Coupled CH₃ tops in dibromo(dimethyl)silane

In dibromo(dimethyl)silane (SMILES C[Si](C)(Br)Br), top 1 is a CH₃ on Si and top 2 a CH₃ on Si. Let φᵢ be top i's angle from the potential's minimum, right-handed about the bond that points out to it. With pᵢ = −i∂/∂φᵢ, yᵢ = 1 − cos 3φᵢ and sᵢ = sin 3φᵢ, the model on the torus is, in cm⁻¹,

H = 5.25p₁² + 5.25p₂² − 0.02p₁p₂ + 339y₁ + 339y₂ + 26y₁y₂ − 24s₁s₂.

The potential was fitted to MP2/def2-TZVP energies of relaxed structures (rms error 3 cm⁻¹), and the kinetic terms come from the moments of inertia; the rounded numbers define H. Each pᵢ is conserved modulo 3. Let E(σ₁,σ₂) be the lowest level with pᵢ ≡ σᵢ, and bound E(0,0), E(1,0), E(1,1) and E(1,−1) well enough to order them. All claims are about this model, not about experiment.

Bounds, including derived ones and the separated tops' levels, are rounded outwards (lower ones down, upper ones up), unless marked ≈. The percentage comes from the printed numbers.

First separate the tops, using −0.02p₁p₂ ≥ −0.01(p₁² + p₂²), 26y₁y₂ ≥ 0 and −24s₁s₂ ≥ −12(s₁² + s₂²). Then H ≥ h₁ + h₂, with h₁ = 5.24p₁² + 339y₁ − 12s₁² and h₂ the same for top 2. Plane waves with a bounded tail give their two lowest levels from below: h₁ has 83.742 and 245.796 for σ = 0, and 83.742 and 245.775 for σ = ±1. The sum of the two tops' lowest levels bounds a sector's lowest level. The smaller sum with one top excited, β, bounds its next level.

sector | separable bound | β
(0,0) | 167.484 | 329.538
(1,0) | 167.484 | 329.517
(1,1) | 167.484 | 329.517
(1,−1) | 167.484 | 329.517

Against the upper bound E(0,0) ≤ 173.238429 found below, this is 5.75 too low (3.3% of E(0,0), in 300 ms), whereas the product state closest to the last Ritz vector below gives E(0,0) ≤ 173.313, 0.075 higher. Switching on one coupling at a time (uncertified), −0.02p₁p₂ moves the level by −7.5×10⁻⁵ and leaves a slack of 0.16; 26y₁y₂ moves the level by 0.45 and leaves a slack of 0.45; −24s₁s₂ moves the level by −0.079 and leaves a slack of 5.1.

In waves with pᵢ = σᵢ + 3kᵢ, the diagonal is the kinetic energy plus 704, and the elements for a step in (p₁, p₂) are −182.5 for ±(3, 0), −182.5 for ±(0, 3), 12.5 for ±(3, 3) and 0.5 for ±(3, −3). Keep |kᵢ| ≤ M. The Ritz vector's mean and variance, evaluated exactly, go into Temple's inequality with β. In the table it first beats the separable bound at M = 3, where it is 173.580 − 323.00/(329.538 − 173.580) ≈ 171.51 for E(0,0). Differences between sectors are taken before the levels' bounds are rounded.

M | E(0,0) | E(1,0) − E(0,0) | E(1,1) − E(1,−1) | time
1 | [−79, 246] | [−339, 329] | [−361, 362] | 8 ms
2 | [151, 181] | [−31, 30] | [−34, 34] | 20 ms
3 | [171.5, 173.6] | [−2.5, 2.2] | [−3.1, 3.1] | 30 ms
4 | [173.180, 173.246] | [−0.09, 0.07] | [−0.13, 0.13] | 40 ms
5 | [173.23754, 173.23851] | [−0.0012, 0.0015] | [−0.0023, 0.0023] | 70 ms
6 | [173.238421, 173.238429] | [0.000372, 0.000395] | [−2.1×10⁻⁵, 2.1×10⁻⁵] | 100 ms
7 | [173.238428, 173.238429] | [0.00038632, 0.00038644] | [−1.2×10⁻⁷, 1.2×10⁻⁷] | 100 ms
8 | [173.238428, 173.238429] | [0.00038639, 0.00038640] | [−5.4×10⁻¹⁰, 1.8×10⁻¹⁰] | 200 ms
9 | [173.238428, 173.238429] | [0.00038639, 0.00038640] | [−1.797×10⁻¹⁰, −1.782×10⁻¹⁰] | 300 ms
10 | [173.238428, 173.238429] | [0.00038639, 0.00038640] | [−1.7899×10⁻¹⁰, −1.7897×10⁻¹⁰] | 300 ms

The sign of E(1,0) − E(0,0) is fixed at M = 6 and the sign of E(1,1) − E(1,−1) is fixed at M = 9. The last row's bounds also put E(1,1) − E(1,0) in [0.00038639, 0.00038640], so the order in dibromo(dimethyl)silane is E(0,0) < E(1,0) < E(1,1) < E(1,−1). The splitting E(1,0) − E(0,0) is 11.583 to 11.584 MHz. For independent tops the splittings would add; here the mean of E(1,±1) departs from that by an amount in [1.22×10⁻⁹, 1.23×10⁻⁹]. Alone, and uncertified, −0.02p₁p₂ would make E(1,1) − E(1,−1) equal to −9.0×10⁻¹¹, and −24s₁s₂ to 1.7×10⁻¹².

Gaps and ratios use the printed bounds unless stated. Intermediate decimals and uncertified values are each rounded from full precision. The conclusions use the row M = 10.